Two coupled potential curves

A particle on the line with two internal states has H = −d²/dx² + [[V₁, C], [C, V₂]] (ħ²/2m = 1), with V₁ = 4x², V₂ = x² + 2 and C = x/2. Enclose its lowest energy E₀.

Bounds are rounded outwards (lower ones down, upper ones up). Gaps and percentages come from the rounded numbers as printed.

Each channel obeys −d²/dx² ≥ W′ − W² with a W of its own. So with Uᵢ = Vᵢ + Wᵢ′ − Wᵢ², H ≥ E if U₁ > E and (U₁ − E)(U₂ − E) ≥ C² everywhere.

Take W₁ = W₂ = x, and E = 2/3. Then
  U₁ − E = 3x² + 1/3
  U₂ − E = 7/3
  (U₁ − E)(U₂ − E) − C² = 27x²/4 + 7/9
so E₀ ≥ 2/3 > 0.666.

Take W₁ = 23x/12 and W₂ = x, and E = 19/10. Then
  U₁ − E = 47x²/144 + 1/60
  U₂ − E = 11/10
  (U₁ − E)(U₂ − E) − C² = 157x²/1440 + 11/600
so E₀ ≥ 19/10 = 1.9.

Upper bound. Put exp(−a(x − bᵢ)²/2) in channel i, with overlap exp(−a(b₁ − b₂)²/4). For a = 2, b₁ = 0 and b₂ = 1, the channels' energies are 1 + 1 = 2 and 1 + 1/4 + 3 = 17/4, and their coupling is e^(−1/2)/4. So E₀ ≤ 25/8 − √((9/8)² + 1/(16e)) < 1.990.

So 1.900 ≤ E₀ ≤ 1.990, a gap of 4.5% of the height above the lower adiabatic curve's minimum (1.98). Numerically (uncertified) E₀ ≈ 1.9811. On the same scale the lower bounds 0.666 and 1.900 miss it by 66% and 4.1%, and the upper by 0.45%.